Casimir inequalities for a spin-½ Heisenberg strip with two sites, three triangles and one square per cell

Each cell n ∈ ℤ has spins aₙ and bₙ of length ½ (ħ = 1), and

H = Σₙ [4 (aₙ·bₙ + bₙ·aₙ₊₁ + aₙ·aₙ₊₁ + bₙ·bₙ₊₁) + aₙ·aₙ₊₂].

Bound the ground-state energy per cell, e, in exact rationals by adding angular momenta.

Bounds and percentage ranges are rounded outwards (lower ends down, upper ends up), but a fraction's decimal after ≈ is rounded to the nearest. The gap and percentages come from the printed bounds.

Averaged over n, let x = ⟨aₙ·bₙ + bₙ·aₙ₊₁⟩/2, y = ⟨aₙ·aₙ₊₁⟩, z = ⟨aₙ·aₙ₊₂⟩ and u = ⟨bₙ·bₙ₊₁⟩, so that e = 8x + 4y + z + 4u. A block here is two groups of spins, with one coupling inside each and one between them. The pairs in a group of total length A add up to [A(A + 1) − Σs(s + 1)]/2, and groups of lengths A ≥ B have a scalar product in [−B(A + 1), AB]. A block's lowest level, averaged over its images under the lattice's symmetries, is a linear inequality on the means, and a linear program combines these.

Single bonds give x ≥ −3/4, y ≥ −3/4, z ≥ −3/4 and u ≥ −3/4, so e ≥ −6 − 3 − 3/4 − 3 = −51/4 = −12.75.

Blocks of three spins:
- (b₁ + a₂ + b₂)² ≥ 3/4 (spin ½ or more) puts its three pairs' sum at or above (3/4 − 3×3/4)/2, so 2x + u ≥ −3/4 (the last optimum had −9/4).
- a₂·(a₁ + a₃) ≥ −½×(1 + 1), so y ≥ −1/2 (was −3/4).
- (a₁ + a₂ + a₃)² ≥ 3/4 (spin ½ or more) puts its three pairs' sum at or above (3/4 − 3×3/4)/2, so 2y + z ≥ −3/4 (was −9/4).
Then e = 4(2x + u) + 2y + (2y + z) ≥ −3 − 1 − 3/4 = −19/4 = −4.75. An optimal point is x = −1/8, y = −1/2, z = 1/4, u = −1/2. Such blocks of four gain nothing in x, y, z and u alone.

Blocks of up to five spins:
- With a₂ + a₃ of length 0 or 1, 2 (a₂ + a₃)·(a₁ + b₂ + a₄) + 5 a₂·a₃ is at least 0 − 15/4 = −15/4 or −5 + 5/4 = −15/4, so 4x + 9y + 4z ≥ −15/4 (was −4).
- a₁·a₃ ≤ ½×½, so z ≤ 1/4.
- b₂·(b₁ + b₃) ≥ −½×(1 + 1), so u ≥ −1/2.
Then e = (4/9)(4x + 9y + 4z) + (28/9)(2x + u) − (7/9)z + (8/9)u ≥ −5/3 − 7/3 − 7/36 − 4/9 = −167/36 ≈ −4.6389. An optimal point is x = −1/8, y = −17/36, z = 1/4, u = −1/2. Such blocks of six gain nothing in x, y, z and u alone.

Bring in the uncoupled p = ⟨aₙ·bₙ₊₁ + bₙ·aₙ₊₂⟩/2 and q = ⟨bₙ·bₙ₊₂⟩, which must cancel in the end:
- With a₁ + b₁ + b₂ + a₃ of length 0, 1 or 2, 4 a₂·(a₁ + b₁ + b₂ + a₃) + a₁·b₁ + a₁·b₂ + a₁·a₃ + b₁·b₂ + b₁·a₃ + b₂·a₃ is at least 0 − 3/2 = −3/2, −4 − 1/2 = −9/2 or −6 + 3/2 = −9/2, so 10x + 8y + z + u + 2p ≥ −9/2.
- With b₁ + a₂ + a₃ + b₃ of length 0, 1 or 2, 4 b₂·(b₁ + a₂ + a₃ + b₃) + b₁·a₂ + b₁·a₃ + b₁·b₃ + a₂·a₃ + a₂·b₃ + a₃·b₃ is at least 0 − 3/2 = −3/2, −4 − 1/2 = −9/2 or −6 + 3/2 = −9/2, so 10x + y + 8u + 2p + q ≥ −9/2.
- With b₁ + a₂ of length 0 or 1, −2 b₃·(b₁ + a₂) + b₁·a₂ is at least 0 − 3/4 = −3/4 or −1 + 1/4 = −3/4, so x − 2p − 2q ≥ −3/4.
- a₁·b₂ ≤ ½×½, so p ≤ 1/4.
Then e = (20/103)(4x + 9y + 4z) + (23/103)(10x + 8y + z + u + 2p) + (48/103)(10x + y + 8u + 2p + q) + (5/103)(2x + u) + (24/103)(x − 2p − 2q) − (94/103)p ≥ −75/103 − 207/206 − 216/103 − 15/412 − 18/103 − 47/206 = −1759/412 ≈ −4.2694. An optimal point is x = −89/412, y = −129/412, z = −7/412, u = −131/412, p = 1/4, q = 7/412.

All two-group blocks of up to six among nine consecutive spins (ordered a₁, b₁, a₂, …), with 12 unknowns, give e ≥ −4.2423 from 7 inequalities, a separate certificate that is not printed. The uncoupled p and q were picked with hindsight, by trying subsets of the means in this program's certificate.

From above, take products of blocks in which two groups at full length are coupled to their least total spin. The projection theorem gives the moments, and a bond between blocks has their product. Periods of 1, 2, 3 and 4 cells were searched.
- Single spins, repeated every two cells: point a₁, b₂ up and b₁, a₂ down. Then x = (−2×1/4 + 2×1/4)/4 = 0, y = −1/4, z = 1/4 and u = −1/4, so e ≤ −7/4 = −1.75.
- Pairs, repeated every cell: couple a₁ with b₁ to a singlet, so that ⟨a₁·b₁⟩ = −3/4. Then x = (−3/4 + 0)/2 = −3/8, y = 0, z = 0 and u = 0, so e ≤ −3.
- Up to four spins, repeated every two cells: couple a₁ + b₂ (spin 1) with b₁ + a₂ (spin 1) to a singlet, so that, for example, ⟨a₁·b₁⟩ = −1/2. Then x = (−2×1/2 + 1/4 + 0)/4 = −3/16, y = (−1/2 + 0)/2 = −1/4, z = 0 and u = (−1/2 + 0)/2 = −1/4, so e ≤ −7/2 = −3.5.

Numerically, weighted clusters of 13 spins certify e ≥ −3.882 (2 s for the best cluster tried), and a matrix-product state of bond dimension 32 certifies e ≤ −3.810 (0.7 s). The gap between the rational bounds −4.2423 (from all two-group blocks) and −7/2 is 0.742, about 19% of |e| ≈ 3.810. By the numerical bounds, the rational lower bound's own error is 48 to 59% of that gap.

The matrix-product state has x = −0.158, y = −0.323, z = 0.050, u = −0.326, p = 0.121 and q = 0.067 (uncertified). Its excess over −1759/412 is the sum of each inequality's slack times its multiplier:

inequality | slack | multiplier | product
4x + 9y + 4z ≥ −15/4 | 0.411 | 20/103 | 0.080
10x + 8y + z + u + 2p ≥ −9/2 | 0.302 | 23/103 | 0.067
10x + y + 8u + 2p + q ≥ −9/2 | 0.298 | 48/103 | 0.139
2x + u ≥ −3/4 | 0.108 | 5/103 | 0.005
x − 2p − 2q ≥ −3/4 | 0.216 | 24/103 | 0.050
p ≤ 1/4 | 0.129 | 94/103 | 0.118

These products, from the rounded means, add up to 0.459.

With coupling J on the x, y and u bonds, e = 2Jx + Jy + z + Ju. Keep to coupled pairs. Other blocks then matter too:
- a₃·(a₁ + a₅) ≥ −½×(1 + 1), so z ≥ −1/2.

J | optimal x, y, z, u | e ≥
0 to 2 | −1/8, −1/8, −1/2, −1/2 | −1/2 − (7/8)J
2 to 9/4 | −1/8, −1/4, −1/4, −1/2 | −1/4 − J
9/4 to 8 | −1/8, −17/36, 1/4, −1/2 | 1/4 − (11/9)J